Temple and Schur bounds for Mn₄ as a butterfly

All 4 sites are Mn³⁺ (s = 2). H = Σ J Sᵢ·Sⱼ over 5 bonds (model values, cm⁻¹):
J = 12 on 1–2
J = 4 on 1–3, 2–3, 2–4
J = 3 on 1–4
Bound E(S), the lowest energy of total spin S, and find the ground state's spin.

Bounds are rounded outwards (lower ones down, upper ones up), and the squared elements w and the terms of Schur's sum are rounded up. Errors and differences come from the printed numbers.

With S(…) summing spins, H is H₀ = 12 S₁·S₂ + 4 S(1,2)·S(3,4) plus V = −S₁·S₄. If S(1,2) and S(3,4) have spins a and b, H₀ has Kambe's levels ε = 4 a(a+1) − 2 b(b+1) + 2 S(S+1) − 72. Also −S₁·S₄ ≥ −2×2 = −4.

By Weyl, a sector's nth level is at least its nth ε − 4; ρ is this bound for n = 2. Its first Kambe state has ⟨H⟩ = η ≥ E, where each bond of V adds J × projection factors × the dot product of the groups it joins. V's squared elements w to other states follow from 6j symbols, and only nonzero ones are listed. Temple gives E ≥ η − Σw/(ρ − η) if η < ρ. The Schur complement gives E ≥ L if L < ρ and Σ w/(ε − 4 − L) ≤ η − L.

S = 3, 17 multiplets: (a, b) = (1, 4) at ε = −80, (0, 3) at −72, (1, 3) at −64, (2, 4) at −64, …
  η = −80 − 1×(1/2)×(1/2)×(−5) = −78.75, and ρ = −76.
  To (0, 3) at −72: w < 2.572
  To (1, 3) at −64: w < 0.2411
  To (2, 4) at −64: w = 63/16 = 3.9375
  To (2, 3) at −48: w = 3/16 = 0.1875
  Temple: E ≥ −78.75 − 6.9381/2.75 ≥ −81.273.
  Schur: L = −79.79 works, as 2.572/3.79 + 0.2411/11.79 + 3.9375/11.79 + 0.1875/27.79 ≤ 0.6787 + 0.0205 + 0.334 + 0.0068 = 1.04 ≤ 1.04.

S = 2, 16 multiplets: (a, b) = (1, 3) at ε = −76, (2, 4) at −76, (0, 2) at −72, (1, 2) at −64, …
  η = −76 − 1×(1/2)×(1/2)×(−4) = −75. The lowest ε is degenerate, so Weyl's E ≥ −80 stands.

S = 0, 5 multiplets: (a, b) = (0, 0) at ε = −72, (1, 1) at −68, (2, 2) at −60, (3, 3) at −48, …
  η = −72 + 0 = −72, and ρ = −72.
  To (1, 1) at −68: w = 12
  Temple fails, as η ≥ ρ.
  Schur: L = −75.465 works, as 12/3.465 ≤ 3.4633 ≤ 3.465.

S = 1, 12 multiplets: (a, b) = (0, 1) at ε = −72, (1, 2) at −72, (2, 3) at −68, (1, 1) at −64, …
  η = −72 + 0 = −72. The lowest ε is degenerate, so Weyl's E ≥ −76 stands.

Diagonalization certifies −79.42646 ≤ E(3) ≤ −79.42645. Errors from that upper end, relative to η − E ≈ −78.75 + 79.42645 = 0.67645, with Schur and Ritz keeping the lowest Kambe states exactly:
  Weyl: ≥ −84 (676%)
  Temple: ≥ −81.273 (273%)
  1 state: ≥ −79.79 (54%), ≤ −78.75 (100%)
  2 states: ≥ −79.543 (17%), ≤ −79.111 (47%)
  4 states: ≥ −79.42735 (0.13%), ≤ −79.4187 (1.1%)
  5 states: ≥ −79.42689 (0.065%), ≤ −79.4240 (0.36%)
  9 states: ≥ −79.42646 (<0.01%), ≤ −79.42640 (<0.01%)

For other spins Weyl gives E(4) ≥ −76 from (0, 4), E(5) ≥ −48 from (1, 4), E(6) ≥ −8 from (2, 4), and no less for the rest. That leaves S = 2 and 3 open. With every sector diagonalized, E(3) ≤ −79.42645 and any other spin has E ≥ −77.0982, so 3 is lowest, by at least 2.32825 cm⁻¹.